Gap at charge neutrality of a Dirac cone in a square superlattice with plane group p4

In the infinite plane, H = σ·p + U + mσz with p = −i∇ and

U = −0.3 C₁
m = 0.5 + 0.1 C₂
C₁ = cos x + cos y
C₂ = cos(2x + y) + cos(x − 2y)

The coordinates are the phases of the reciprocal basis vectors b₁ and b₂, the second anticlockwise of the first, and energies are in units of ħ|b₁| times the cone's velocity. Reciprocal vectors G = (h, j) have integer entries, and |G|² = h² + j². Number the bands in order as …, −1, 1, …, continuing from the bare cones. Bound Δ = min E₁(k) − max E₋₁(k).

Bounds, including those on ‖W‖ and |k| below, are rounded outwards (lower ones down, upper ones up). Percentages and bounds on Δ come from the printed numbers.

Subdivision and term-by-term estimates bound the two entries of W = U + mσz: 0.03 ≤ 0.5 − 0.3 C₁ + 0.1 C₂ ≤ 0.97 and −1.3 ≤ −0.5 − 0.3 C₁ − 0.1 C₂ ≤ 0.3. So ‖W‖ ≤ 1.3.

H has no lowest level, so a truncated matrix A gives no bound by itself. In the window |E| < 0.7, and for |k| ≤ 0.708, an omitted wave keeps a margin d = |G| − 0.708 − 1.3 − 0.7. If every d is positive, the omitted block of H − E has an inverse between ±1/d, even while W is being switched on. So by the Schur complement, with N states kept, bands −1 and 1 lie between levels N/2 and N/2 + 1 of A − R and the same levels of A + R, where R = Σ W|p⟩⟨p|W/d over the omitted states. A bound counts only if it falls inside the window. Where a coarse search puts the edges:

states | least d | E₋₁ at Γ, in A | certified | E₁ at Γ, in A | certified
18 | (√4 − 0.708) − 2 ≈ −0.71 | −0.4110 | no bound | 0.4169 | no bound
42 | (√8 − 0.708) − 2 ≈ 0.12 | −0.4042 | [−0.410, −0.397] | 0.4151 | [0.4113, 0.4188]
90 | (√16 − 0.708) − 2 ≈ 1.29 | −0.40422 | [−0.40424, −0.40421] | 0.41514 | [0.41513, 0.41515]

In A, E₋₁ is too low with 18 states, and E₁ is too high with 18 states. The lattice's symmetries, with the spin turned to match, leave 1/4 of the zone, a triangle with corners Γ = (0, 0), M = (1/2, 1/2) and M′ = (1/2, −1/2).

k | bare cones | E₋₁ | E₁
Γ | 0, 0 | [−0.405, −0.404] | [0.415, 0.416]
(1/2, 0) | −0.50, 0.50 | [−0.514, −0.513] | [0.537, 0.538]
M | −0.71, 0.71 | [−0.572, −0.570] | [0.608, 0.609]

A is affine in k. On a triangle, the top Ritz value of A + R in the centre's states up to band −1 is convex, and so greatest at a corner. Six triangles give E₋₁ ≤ −0.374:

corners | top Ritz value there
Γ, (1/4, 0), (1/4, −1/4) | −0.374, −0.439, −0.464
Γ, (1/4, 1/4), (1/4, 0) | −0.374, −0.464, −0.439
(1/4, −1/4), (1/2, 0), M′ | −0.473, −0.473, −0.542
(1/4, 0), (1/4, 1/4), (1/2, 0) | −0.441, −0.462, −0.498
(1/4, 0), (1/2, 0), (1/4, −1/4) | −0.441, −0.498, −0.462
(1/4, 1/4), M, (1/2, 0) | −0.473, −0.542, −0.473

For E₁, add to A − R a large multiple of the projector on the centre's states up to band −1. By its rank, the least eigenvalue is still at most the level that bounds E₁. That is concave, and so least at a corner. Six triangles give E₁ ≥ 0.384:

corners | least eigenvalue there
Γ, (1/4, 0), (1/4, −1/4) | 0.384, 0.452, 0.480
Γ, (1/4, 1/4), (1/4, 0) | 0.384, 0.480, 0.452
(1/4, −1/4), (1/2, 0), M′ | 0.490, 0.495, 0.579
(1/4, 0), (1/4, 1/4), (1/2, 0) | 0.455, 0.478, 0.521
(1/4, 0), (1/2, 0), (1/4, −1/4) | 0.455, 0.521, 0.478
(1/4, 1/4), M, (1/2, 0) | 0.490, 0.579, 0.495

Conversely, E₋₁ ≥ −0.40424 at Γ and E₁ ≤ 0.41515 there too, so Δ ≤ 0.81939. The slack is the distance to that, as a share of its size. Now bisect the worst cell repeatedly, each half keeping its parent's bound if that is better.

triangles | max E₋₁ ≤ | min E₁ ≥ | Δ ≥ | slack | time
6 + 6 | −0.374 | 0.384 | 0.758 | 7.5% | 0.2 s
24 + 24 | −0.40415 | 0.41506 | 0.81921 | 0.022% | 0.9 s

So 0.81921 ≤ Δ ≤ 0.81939. Discarding the cells whose bounds rule them out puts the maximum within 0.016 of Γ and the minimum within 0.016 of Γ, up to symmetry.